A one-dimensional cluster A₃B₃ with contact forces

The real line holds three bosons A of mass 5 and three bosons B of mass 2. H = Σpᵢ²/2mᵢ + Σgᵢⱼδ(xᵢ − xⱼ) over 15 pairs (ħ = 1), where g(AA) = 1, g(AB) = −2 and g(BB) = −3. Is A₃B₃ stable, and where is the bottom E of its spectrum?

Decimal bounds, including those on the margin of stability, are rounded outwards (lower ones down, upper ones up). Percentages come from the printed bounds.

A pair of reduced mass μ has the cusp exp(−κ|x|), with κ = −μg: κ(AA) = −1 × 5/2 = −5/2, κ(AB) = 2 × 10/7 = 20/7 and κ(BB) = 3 × 1 = 3. So AB is bound at −½ × 20/7 × 2 = −20/7 and B₂ is bound at −½ × 3 × 3 = −9/2.

Hall–Post: the internal kinetic energy is the sum of the pairs' relative ones with weights (mᵢ + mⱼ)/21, and each weight divides that pair's energy. Dropping the AA repulsion leaves E ≥ −9 × (20/7)/(1/3) − 3 × (9/2)/(4/21) = −8289/56 ≥ −148.0179.

Barta: E is at least the least Hψ/ψ of any positive ψ. The product ψ of the 15 cusps cancels every δ, and decays in each gap at the rate a = Σκ of the pairs spanning it. With vᵢ = −∂ᵢ ln ψ/mᵢ, the ten orderings up to reflection have
ordering | a | v | Hψ/ψ = −Σ½mv² | probability, rounded to sum to 1
AAABBB | 25/7, 85/7, 180/7, 162/7, 102/7 | −5/7, −12/7, −19/7, 9/7, 30/7, 51/7 | −701/7 | 0.0250
AABABB | 25/7, 85/7, 107/7, 162/7, 102/7 | −5/7, −12/7, −11/7, −11/7, 30/7, 51/7 | −621/7 | 0.0421
AABBAB | 25/7, 85/7, 107/7, 87/7, 102/7 | −5/7, −12/7, −11/7, 10/7, −3/7, 51/7 | −3267/49 | 0.0783
AABBBA | 25/7, 85/7, 107/7, 87/7, 25/7 | −5/7, −12/7, −11/7, 10/7, 31/7, 5/7 | −1667/49 | 0.3195
ABAABB | 25/7, 87/7, 107/7, 162/7, 102/7 | −5/7, −31/7, −4/7, −11/7, 30/7, 51/7 | −4867/49 | 0.0411
ABABAB | 25/7, 87/7, 107/7, 87/7, 102/7 | −5/7, −31/7, −4/7, 10/7, −3/7, 51/7 | −541/7 | 0.0765
ABABBA | 25/7, 87/7, 107/7, 87/7, 25/7 | −5/7, −31/7, −4/7, 10/7, 31/7, 5/7 | −2187/49 | 0.3122
ABBAAB | 25/7, 87/7, 107/7, 87/7, 102/7 | −5/7, −31/7, −10/7, 4/7, −3/7, 51/7 | −541/7 | 0.0765
BAAABB | 102/7, 87/7, 107/7, 162/7, 102/7 | −51/7, 3/7, −4/7, −11/7, 30/7, 51/7 | −6467/49 | 0.0101
BAABAB | 102/7, 87/7, 107/7, 87/7, 102/7 | −51/7, 3/7, −4/7, 10/7, −3/7, 51/7 | −5387/49 | 0.0187
The least value, in BAAABB, proves E ≥ −6467/49 ≥ −131.9796. The probabilities go as 1/Πa, and averaging with their unrounded values gives E ≤ −55.5581.

The v need not be a gradient. Squaring ∂ᵢ + mᵢvᵢ proves E ≥ −max Σ½mv² whenever the separation speeds of two neighbours, before and after their exchange, add up to at least −2g: −2 for AA, 4 for AB and 6 for BB. The optimum rounds to this, with v reversed and negated in mirror images.
ordering | v | Σ½mv²
AAABBB | −0.37, −1.37, −2.37, 0.41, 3.41, 6.41 | 71.96105
AABABB | −1.07, −2.07, −1.52, −0.3, 3.57, 6.57 | 72.0197
AABBAB | −1.43, −2.43, −1.71, 1.29, 1.42, 6.53 | 72.1446
AABBBA | −1.74, −2.74, −1.82, 1.18, 4.18, 3.07 | 72.07745
ABAABB | −1.84, −3.29, 0.16, −0.84, 3.31, 6.31 | 71.8883
ABABAB | −2.22, −3.72, −0.44, 1.25, 1.1, 6.39 | 72.063
ABABBA | −2.51, −3.94, −0.86, 1.14, 4.14, 2.85 | 71.8683
ABBAAB | −2.49, −3.82, −0.82, 1.49, 0.49, 5.92 | 71.96195
BAAABB | −4.93, 0.52, −0.48, −1.48, 2.77, 5.77 | 71.9987
BAABAB | −5.59, −0.09, −1.09, 0.91, 0.66, 5.99 | 72.0358
In ABABAB, for instance, AB has −1.5 + 5.5 = 4 with BAABAB, BA has 3.28 + 0.72 = 4 with AABBAB, AB has 1.69 + 2.31 = 4 with ABBAAB, BA has −0.15 + 4.15 = 4 with ABAABB and AB has 5.29 − 1.29 = 4 with ABABBA. Hence E ≥ −72.1446.

For an upper bound, let the rate in a gap depend freely on the two groups that it separates: a = 9.2 for A–A₂B₃, 12.9 for B–A₃B₂, 17.5 for A₂–AB₃, 16.9 for AB–A₂B₂, 21 for B₂–A₃B, 24.3 for A₃–B₃ and 19.6 for A₂B–AB₂.
ordering | probability, rounded to sum to 1 | v | Σ½mv² | contacts Σga
AAABBB | 0.0680 | −1.84, −1.66, −1.36, 1.65, 4.05, 6.45 | 80.70 | 9.2 + 17.5 − 48.6 − 63 − 38.7 = −123.6
AABABB | 0.0843 | −1.84, −1.66, −1.05, −0.28, 4.05, 6.45 | 74.66 | 9.2 − 35 − 39.2 − 42 − 38.7 = −145.7
AABBAB | 0.1048 | −1.84, −1.66, −1.05, 1.35, 0.8, 6.45 | 61.48 | 9.2 − 35 − 58.8 − 33.8 − 25.8 = −144.2
AABBBA | 0.1469 | −1.84, −1.66, −1.05, 1.35, 3.85, 1.84 | 41.56 | 9.2 − 35 − 58.8 − 50.7 − 18.4 = −153.7
ABAABB | 0.0873 | −1.84, −3.85, −0.54, −0.28, 4.05, 6.45 | 82.22 | −18.4 − 33.8 + 19.6 − 42 − 38.7 = −113.3
ABABAB | 0.1085 | −1.84, −3.85, −0.54, 1.35, 0.8, 6.45 | 69.04 | −18.4 − 33.8 − 39.2 − 33.8 − 25.8 = −151
ABABBA | 0.1521 | −1.84, −3.85, −0.54, 1.35, 3.85, 1.84 | 49.12 | −18.4 − 33.8 − 39.2 − 50.7 − 18.4 = −160.5
ABBAAB | 0.1085 | −1.84, −3.85, −1.35, 0.54, 0.8, 6.45 | 69.04 | −18.4 − 50.7 − 39.2 + 16.9 − 25.8 = −117.2
BAAABB | 0.0622 | −6.45, −0.8, −0.54, −0.28, 4.05, 6.45 | 102.1 | −25.8 + 16.9 + 19.6 − 42 − 38.7 = −70
BAABAB | 0.0774 | −6.45, −0.8, −0.54, 1.35, 0.8, 6.45 | 88.96 | −25.8 + 16.9 − 39.2 − 33.8 − 25.8 = −107.7
The unrounded entries give E ≤ −67.2664, and sums of 3, 8 and 24 such functions, which lack in–out correlation between identical particles, give −67.6597, −68.0093 and −68.2030 (1.3 s).

Against E ≤ −68.2030, relative gaps are 117% for Hall–Post, 94% for Barta and 5.6% for the unrounded v, whose bound is −72.0026 (40 ms). Dropping the AA repulsion lowers that to −83.766. Uncertified, the optimum's multipliers (and the trial state) give probability 0.096 (0.138) to ABABBA, 0.088 (0.131) to AABBBA and 0.103 (0.111) to ABBAAB, the trial state's three likeliest orderings, while ⟨δ⟩ is 2.97 (3.87) for AA, 5.53 (5.35) for AB and 5.92 (5.76) for BB.

The same bound on the fragments gives thresholds of at least −55.4057 for A + A₂B₃, at least −37.0799 for A₂ + AB₃, at least −30.5201 for B + A₃B₂, at least −25.4606 for AB + A₂B₂, at least −19.7398 for A₂B + AB₂, −18 for A₃ + B₃ and at least −13.1518 for B₂ + A₃B. So A₃B₃ is stable, by at least 12.7973, or about 19% of |E|.